Moment hierarchy for the mixed-spin (3/2, 1) Heisenberg model on the pendant-spin body-centred cubic lattice, J = (1, 0.3)

Spins 3/2 (A sites) and 1 (B sites) sit on the infinite body-centred cubic lattice with one extra site hanging from every site. Its 3D cell has two sites (A, B), and A(1,0,0) is A shifted by (1,0,0) cells. Each cell's five bonds form two symmetry classes:
class 1, J₁ = 1: A–A(1,0,0), A–A(0,1,0), A–A(0,0,1), A–A(1,1,1) (making a connected net)
class 2, J₂ = 0.3: A–B (to the pendant sites, making dimers)
H = Σ J Sᵢ·Sⱼ counts each bond once, with ħ = 1. Bound the ground-state energy per site, e.

Bounds and proved ranges are rounded outwards (lower ends down, upper ends up). Gaps and percentages come from the printed numbers.

Let c₁, c₂ be the means of ⟨S·S⟩ over each class. Then e = 2c₁ + 0.15 c₂. Squares give a first bound. Their four-spin terms cancel by S×S = iS, and an unbonded pair is given its extreme S·S.
Let S be A's spin, and L₁ the sum over A(1,0,0), A(−1,0,0), A(0,1,0), A(0,−1,0), A(0,0,1), A(0,0,−1), A(1,1,1), A(−1,−1,−1) and L₂ the spin of B. For U = −13.6 S − 1.5 L₁ − 0.9 L₂ + iS×(L₁ + 0.6 L₂) and V = 20.4 + S·(L₁ + 0.6 L₂),
  0 ≤ U†·U + V² = 1109.76 + 104.8 S·L₁ + 63.84 S·L₂ + 6L₁² + 7.2 L₁·L₂ + 2.16 L₂².
On average S·L₁ = 8c₁, S·L₂ = c₂, L₁² ≤ 156, L₁·L₂ ≤ 12 and L₂² = 2, so 838.4 c₁ + 63.84 c₂ ≥ −2136.48.
Multiplying by 0.002385 gives e ≥ −5.09551 + R, with the remainder R = 0.00042 c₁ − 0.00226 c₂ (rounded away from zero). Since c₁ ≥ −15/4 and c₂ ≤ 3/2, R ≥ −0.00497. So e ≥ −5.1005.

Any state bounds e from above. These repeat a unit along the given cell vectors, perhaps with commuting or disjoint gates on top, so that interval arithmetic can evaluate them on the infinite lattice.
optimized unit | repeated by | e ≤
four unentangled spins | (1,1,0) (1,0,1) (0,1,1) | −4.725 + 10⁻⁶
four spins with 10 commuting gates exp(−iθSᶻSᶻ), one a bond, in local axes | (1,1,0) (1,0,1) (0,1,1) | −4.9169
one 8-site and eight 1-site clusters | (2,2,2) (1,0,−1) (0,2,0) | −4.8046
one 8-site and eight 1-site clusters joined by four 2-site gates | (2,2,2) (1,0,−1) (0,2,0) | −4.8297

The matrix ⟨P†Q⟩ over any list of operators is positive semidefinite in every state. A ground state averaged over symmetries keeps its energy, so entries can be equated under translations and 48 point operations, and many vanish or coincide by spin symmetries and time reversal. Optimizing over the remaining entries, or moments, is a semidefinite program, whose dual certificate is verified in interval arithmetic. Lists are centred on A and B, with 1 included, and reach is the sum of an operator's sites' distances from the centre, in bonds. For example, with A, A(1,0,0), B as sites 0 to 2, the matrix's real part, summed over components, includes
P \ Q | S₀ | S₁ | S₂ | iS₀×S₁ | iS₀×S₂
S₀ | 15/4 | c₁ | c₂ | −c₁ | −c₂
S₁ | c₁ | 15/4 | ⟨S₁·S₂⟩ | c₁ | 0
S₂ | c₂ | ⟨S₁·S₂⟩ | 2 | 0 | c₂
iS₀×S₁ | −c₁ | c₁ | 0 | 225/16 − c₁ − ⟨(S₀·S₁)²⟩ | (15/4)⟨S₁·S₂⟩ − Re⟨(S₀·S₁)(S₀·S₂)⟩
iS₀×S₂ | −c₂ | 0 | c₂ | (15/4)⟨S₁·S₂⟩ − Re⟨(S₀·S₁)(S₀·S₂)⟩ | 15/2 − c₂ − ⟨(S₀·S₂)²⟩

rung | operators added (how many at each centre) | moments | e ≥ | relative gap to −4.9169 | uncertified c₁, c₂ | seconds
1 | Sᵢ to reach 1 (10+2) | 6 | −7.9108 | 61% | −3.750, −2.739 | <0.1
2 | Sᵢ to reach 2 (44+10) | 25 | −7.9108 | 61% | −3.750, −2.739 | <0.1
3 | Sᵢ·Sⱼ on bonds to reach 3 (73+9) | 72 | −7.9108 | 61% | −3.750, −2.739 | <0.1
4 | Sᵢ×Sⱼ on bonds to reach 1 (9+1) | 72 | −5.1437 | 4.6% | −2.444, −1.708 | 0.1
5 | rank-2 SᵢSⱼ on bonds to reach 3 (73+9) | 152 | −5.1437 | 4.6% | −2.444, −1.708 | 0.2
6 | products of spins two steps apart to reach 2 (210+24) | 552 | −5.0021 | 1.7% | −2.386, −1.531 | 0.8
7 | three-spin products to reach 2 (144+0) | 615 | −4.9948 | 1.6% | −2.382, −1.534 | 1
8 | Sᵢ·Sⱼ on bonds to reach 5 (251+73); Sᵢ×Sⱼ on bonds to reach 5 (251+73); rank-2 SᵢSⱼ on bonds to reach 5 (251+73) | 1446 | −4.9732 | 1.1% | −2.372, −1.534 | 14
Rank 2 is the symmetric traceless part of the tensor product, and pairs two steps apart get all three products. Three-spin products live on connected triples, as Sᵢ(Sⱼ·Sₖ) and Sᵢ·(Sⱼ×Sₖ). The levels of an eight-arm star require 8c₁ ≥ −19.5, but rungs 1, 2, 3, 4 and 5 have −30.000, −30.000, −30.000, −19.552 and −19.552. Rung 6 has −19.088.

Starting from rung 7's −4.9948, each group of operators is either dropped or extended by one shell, and the extensions' gains were used to choose rung 8:
operators | e ≥ if dropped | next reach (how many) | moments | e ≥ if extended
Sᵢ | −5.0798 | 3 (126+44) | 786 | −4.9740
Sᵢ·Sⱼ on bonds | −5.0014 | 5 (251+73) | 896 | −4.9946
Sᵢ×Sⱼ on bonds | −5.0155 | 3 (73+9) | 615 | −4.9766
rank-2 SᵢSⱼ on bonds | −4.9948 | 5 (251+73) | 1446 | −4.9948
products of spins two steps apart | −5.0911 | not run | – | –
three-spin products | −5.0021 | 3 (400+32) | 1231 | −4.9776
Dropping products of spins two steps apart costs most, 0.0963 or 124% of that rung's gap. Of the extensions that were run, that of Sᵢ gains most, 0.0208 or 27% of that rung's gap. Adding Sᵢ×Sⱼ on bonds gained 2.7671 at first, but only 0.0207 of that is lost by dropping them now.

Rung 8 raises the −5.1005 worked out above to −4.9732, with a separate certificate that isn't printed. So −4.9732 ≤ e ≤ −4.9169, which is 0.1919 to 0.2482 below the unentangled state's −4.725. Quantum Monte Carlo on 1024 sites at temperature 1/20 gives an uncertified −4.9459 ± 0.0011, 48% of the way from the lower bound to the upper. Minimizing and maximizing a mean under rung 7 and e ≤ −4.9169 bounds it too.
symmetry-averaged mean | rung 8, uncertified | best trial state | proved range
c₁ | −2.372 | −2.343 | −2.390 to −2.322
c₂ | −1.534 | −1.539 | −1.813 to −0.915
S·S on A–A(1,1,0) (2 steps) | 2.197 | not run | 2.053 to 2.248
S·S on A–B(1,0,0) (2 steps) | 1.463 | not run | ≥ 0.870
S·S on A–B(1,1,0) (3 steps) | −1.472 | not run | −1.659 to −0.738
S·S on A–A(2,1,0) (3 steps) | −2.169 | not run | −2.319 to −1.907

At other values of J₂, rung 7 and a state with commuting gates, its repeating unit and angles chosen afresh for each row, give these bounds, beside the rung's uncertified means:
J₂ | e ≥ | e ≤ | relative gap | c₁ | c₂ | S·S on A–A(1,1,0)
−0.3 | −4.9913 | −4.9116 | 1.6% | −2.39 | 1.45 | 2.21
−0.1 | −4.8472 | −4.7647 | 1.7% | −2.39 | 1.42 | 2.21
0.1 | −4.8455 | −4.7653 | 1.7% | −2.39 | −1.44 | 2.20
0.5 | −5.1513 | −5.0730 | 1.5% | −2.38 | −1.59 | 2.20
0.7 | −5.3132 | −5.2332 | 1.5% | −2.37 | −1.64 | 2.20
1.1 | −5.6510 | −5.5649 | 1.5% | −2.35 | −1.73 | 2.18